Sum-rule bounds on the π polarizability of the phenylthiyl radical

The phenylthiyl radical, C₆H₅S, is the planar ring C(S)–CH–CH–CH–CH–CH, numbered 1 to 6 in that order, with S7 on C1. The ring atoms lie on a circle in the yz plane, with z pointing from its centre to C1 and numbers increasing from +z towards +y, and outside bonds are radial. Its bonds, and their symmetric copies, are C1–C2 = 1.42, C2–C3 = 1.39, C3–C4 = 1.40, C1–S7 = 1.73 and C–H = 1.09 Å. Ĥ is the Coulomb Hamiltonian of 7 π electrons (50 more are frozen) in 7 orbitals: π₁² π₂² π₃² π₄¹ of Hartree–Fock (ROHF) in cc-pVDZ, and the 3 virtual π combinations closest to the STO-3G space. Its rounded integrals define a finite-basis problem, not the continuum one. Energies are in Eh, with totals counted from E(ROHF) = −627.650 Eh. The spin-averaged Fock levels are π₁ −0.520 (21% on C1), π₂ −0.377, π₃ −0.351, π₄ −0.177 (87% on S7), π₅ 0.224 (34% on C4), π₆ 0.230 and π₇ 0.447. Percentages are uncertified weights of orbitals on atoms and, below, of vectors in excitations i → a of the ROHF determinant (only the largest are listed).

ψ is the lowest of 404 ²B₁ states (in C₂v). An excited state n, at ω above it, has strength s = |⟨n|Z|ψ⟩|², where Z sums the electrons' coordinates. Bound α_zz = 2Σs/ω, and likewise α_yy, in atomic units, from the sums m_k = Σsωᵏ, which are expectation values in ψ, and a sharp floor under ω. Bounds are rounded outwards. Widths are taken from the printed bounds; other table entries, intermediate steps and diagnostics use unrounded values.

Z takes ψ into 403 excited ²B₁ states, as 30% π₃ → π₆, 29% π₂ → π₄ and 17% π₂ → π₅. The lowest (46% π₂ → π₄) has ω ≥ Δ = 0.138. Both ψ and Δ come from an untimed diagonalization, and are then verified. The sums are m₀ = 6.62814, m₁ = 2.34411, m₂ = 0.925842 and m₃ = 0.405495. Putting every ω at Δ gives Unsöld's α_zz ≤ 2m₀/Δ = 13.256/0.138 ≈ 96.1. The mean is a₁ = m₁/m₀ = 0.35366, so by convexity α_zz ≥ 13.256/0.35366 ≈ 37.4. With the variance b₁² = m₂/m₀ − a₁² ≈ 0.01461, the worst case is a 2×2 matrix with elements a₁, b₁ and a* that has one level at Δ. That needs a* = 0.138 + 0.01461/(0.35366 − 0.138) ≈ 0.2057, so α_zz ≤ 13.256/(0.35366 − 0.01461/0.2057) ≈ 47. From m₃ the true element is a₂ ≈ 0.4526, and 13.256/(0.35366 − 0.01461/0.4526) ≈ 41.2 is a lower bound again. In general the sums through m_2k fix k Lanczos steps, and α_zz = 2m₀/(a₁ − b₁²/(a₂ − b₂²/…)). As the derivatives of 1/ω alternate in sign, this is too low when cut off after a_k (Gauss), and too high when closed by the a* that puts a pole at Δ (Radau):
k | a_k | b_k | a* | α_zz ≥ | ≤ | width/middle
1 | 0.3537 | 0.1209 | 0.2057 | 37.4 | 46.9 | 23%
2 | 0.4526 | 0.2937 | 0.4875 | 41.2 | 44.1 | 6.8%
3 | 0.8299 | 0.3339 | 0.4635 | 42.52 | 43.33 | 1.9%
4 | 0.9737 | 0.5378 | 0.7049 | 42.80 | 43.12 | 0.74%
5 | 0.9556 | 0.4835 | 1.071 | 42.98 | 43.10 | 0.28%
6 | 1.408 | 0.5557 | 1.054 | 43.056 | 43.085 | 0.067%
7 | 1.597 | 0.6483 | 0.9132 | 43.0724 | 43.0816 | 0.021%

The 7 steps take 2 ms. At k = 2, Gauss puts the rounded strengths 4.569 at 0.273 and 2.059 at 0.534, and Radau 1.030 at 0.138, 5.343 at 0.375 and 0.255 at 0.781. The uncertified spectrum's main lines are 0.569 at 0.139 (46% π₂ → π₄), 1.21 at 0.254 (25% π₁ → π₄) and 1.02 at 0.290 (17% π₄ → π₅). Radau's pole at Δ gives 34% of its bound, and the real level 19% of α_zz. The upper side has 36% of the unrounded slack. The oscillator strengths sum to 2m₁ = 4.69, against 7 active electrons.

Y takes ψ into 380 excited ²A₂ states, as 47% π₃ → π₅ and 39% π₂ → π₆. The lowest (58% π₃ → π₄) has ω ≥ Δ = 0.152. Here m₀ = 4.233, so α_yy ≤ 8.465/0.152 ≈ 55.7, and then:
k | a_k | b_k | a* | α_yy ≥ | ≤ | width/middle
1 | 0.4335 | 0.07957 | 0.1745 | 19.5 | 21.4 | 9.3%
2 | 0.7006 | 0.3598 | 0.3980 | 19.94 | 20.33 | 1.9%
3 | 0.6847 | 0.3969 | 0.7016 | 20.10 | 20.24 | 0.69%
4 | 1.146 | 0.4258 | 0.5600 | 20.164 | 20.204 | 0.20%

By each table's last row, the difference α_zz − α_yy lies in [22.8684, 22.9176], and its sign is settled at k = 1. At a frequency ν < 0.138, 2/ω becomes 1/(ω − ν) + 1/(ω + ν). At k = 7, the ν² coefficient of α_zz lies in [774.3, 780.5], and α_zz(ν) in:
ν | k = 1 | k = 2 | k = 7
0.041 | [37.9, 49.4] | [42.0, 45.9] | [44.452, 44.476]
0.083 | [39.6, 60.9] | [44.8, 54.1] | [50.16, 50.35]
0.12 | [42.3, 120.3] | [49.7, 93.7] | [70.4, 74.5]